One qubit and two modes with rotating-wave and tilted coupling

With Pauli matrices X, Y, Z and untruncated oscillators a and b, in units of a's quantum,
H = Z + a†a + 2b†b + [(0.5X − 0.5iY)a† + h.c.] + (0.8X + 0.4Z)(b + b†).
Bound the ground energy E from below, by sums of squares and by constraints on the ground state's moments.

Bounds are rounded outwards (lower ones down, upper ones up). Gaps and percentages come from the printed numbers, unless stated otherwise.

H is real. A Ritz state with up to 8 quanta gives E ≤ −1.27995699, which is S ≈ 0.280 below the uncoupled level at −1.000. Dropping the squares A†A with A = 0.5X − 0.5iY + a and 2A†A with A = 0.4X + 0.2Z + b leaves −0.9 + 0.5Z, so E ≥ −1.4000, a gap of 0.43 S.

Any other squares A†A may be dropped too, if what remains acts on the qubit alone. Letting A combine a, a†, b, b† and qubit operators of the same symmetry gives −1.2919, closing 90% of that gap. Further terms in A, the best pair first, with the runners-up in brackets:
Zb and Zb†: −1.2859, 95% closed (in their place, the pair with Xb would reach about −1.2862 and that with Za −1.2891).
Xb and Xb†: −1.2827, 98% closed (in their place, the pair with iYb would reach about −1.2828 and that with Za −1.2855).
Xa and Xa†: −1.2820, 98% closed (in their place, the pair with Za would reach about −1.2824 and that with iYa −1.2827).
iYa and iYa†: −1.28055, 99.5% closed (in their place, the pair with Za would reach about −1.28055 and that with iYb −1.28062).

Pruned and rounded, such a certificate is H = R + Σ Qᵢⱼvᵢ†vⱼ, with Q positive semidefinite and given by its lower triangle:
v = (X, iY, Z, a, a†, b, b†),
Q = [0.707; −0.5, 0.446; 0.115, 0, 0.095; 0.538, −0.495, 0.025, 0.992; −0.038, 0.005, −0.025, 0, 0.008; 0.669, −0.127, 0.411, −0.001, −0.118, 1.961; 0.131, −0.127, −0.011, 0.118, 0.001, 0, 0.039].
Expanding reproduces H's terms with oscillators, here up to adjoints:
Xa: 0.538 − 0.038 = 0.5
iYa: 0.495 + 0.005 = 0.5
Xb: 0.669 + 0.131 = 0.8
Zb: 0.411 − 0.011 = 0.4
a†a: 0.992 + 0.008 = 1
b†b: 1.961 + 0.039 = 2
Za: 0.025 − 0.025 = 0
iYb: 0.127 − 0.127 = 0
ab: 0.118 − 0.118 = 0
b†a: −0.001 + 0.001 = 0
What remains is R = −1.295, so E ≥ −1.295. This short version closes 87% of the first gap.

Allowing every A that is linear in the oscillators is the same as minimizing ⟨H⟩ over moments of degree 2 with all ⟨A†A⟩ ≥ 0, and gives −1.28055. An eigenstate also has ⟨[H, O]⟩ = 0, which that optimum violates. Of the most violated cases, these four gain most, with shares from unrounded bounds:
[H, Zb] = −0.4 − 0.8iY − 2Zb − Xab + Xa†b − i(Yab + Ya†b) − 1.6i(Yb² + Yb†b) has the mean 0.0056. Imposed alone, it closes 1.6% of what is left.
[H, iYa] = −0.5 − 0.5Z + 2Xa − iYa − Za² − Za†a + 0.8(Xab + Xb†a) − 1.6(Zab + Zb†a) has the mean 0.0046. Imposed alone, it closes under 1% of what is left.
[H, Za] = 0.5X − 0.5iY − Za − Xa² + Xa†a − i(Ya² + Ya†a) − 1.6i(Yab + Yb†a) has the mean 0.0027. Imposed alone, it closes under 1% of what is left.
[H, iYb] = 0.4X − 0.8Z + 2Xb − 2iYb − Zab − Za†b + 0.8(Xb² + Xb†b) − 1.6(Zb² + Zb†b) has the mean 0.0056. Imposed alone, it closes under 1% of what is left.
A ground state has ⟨O†[H, O]⟩ ≥ 0 as well, since O cannot lower its energy. The cases that limit the fourth moments are
O = a²: ⟨Xa†²a − iYa†²a + 2a†²a²⟩ ≤ 0.
O = ab: ⟨0.8Xa†b†a + 0.4Za†b†a + 0.5Xa†b†b − 0.5iYa†b†b + 3a†b†ab⟩ ≤ 0.
O = b²: ⟨1.6Xb†²b + 0.8Zb†²b + 4b†²b²⟩ ≤ 0.

In the table O runs over the products whose commutator fits the degree, and ⟨Oᵢ†[H, Oⱼ]⟩ is a positive matrix.
constraints | moments | lower bound | gap/S | time
degree 2: squares | 32 | −1.28055 | 0.0021 | 10 ms
and [H, O] | 32 | −1.28038 | 0.0015 | 10 ms
and O†[H, O] | 32 | −1.28038 | 0.0015 | 20 ms
degree 4: squares alone | 145 | −1.28055 | 0.0021 | 60 ms
and O†[H, O] for O = a², ab, b² | 145 | −1.2799614 | 1.6e-5 | 60 ms
and [H, O] | 145 | −1.2799595 | 9.0e-6 | 70 ms
and O†[H, O] | 145 | −1.27995702 | 1.1e-7 | 0.1 s
Squares of degree 4 alone gain nothing, as their quartic terms cannot cancel. The solver's residuals are bounded with the ground state's ‖aᵏψ‖ ≤ 1 and ‖bᵏψ‖ ≤ 0.6ᵏ, which follow from taking those powers for O. Maximizing ⟨H⟩ under the last row's constraints gives E ≤ −1.2799568 with no trial state.

With ⟨H⟩ held below the Ritz bound, the sixth row encloses these moments of the equal mixture of ground states:
moment | first row's optimum (uncertified) | proved
⟨Z⟩ | −0.889 | [−0.8899, −0.8897]
⟨Xa⟩ | −0.069 | [−0.0683, −0.0682]
⟨iYa⟩ | 0.002 | [0.0014, 0.0015]
⟨Xb⟩ | −0.265 | [−0.2634, −0.2633]
⟨Zb⟩ | −0.235 | [−0.2352, −0.2351]
⟨a²⟩ | 0.036 | [0.0348, 0.0349]
⟨a†a⟩ | 0.027 | [0.0266, 0.0268]
⟨b†b⟩ | 0.131 | [0.1297, 0.1298]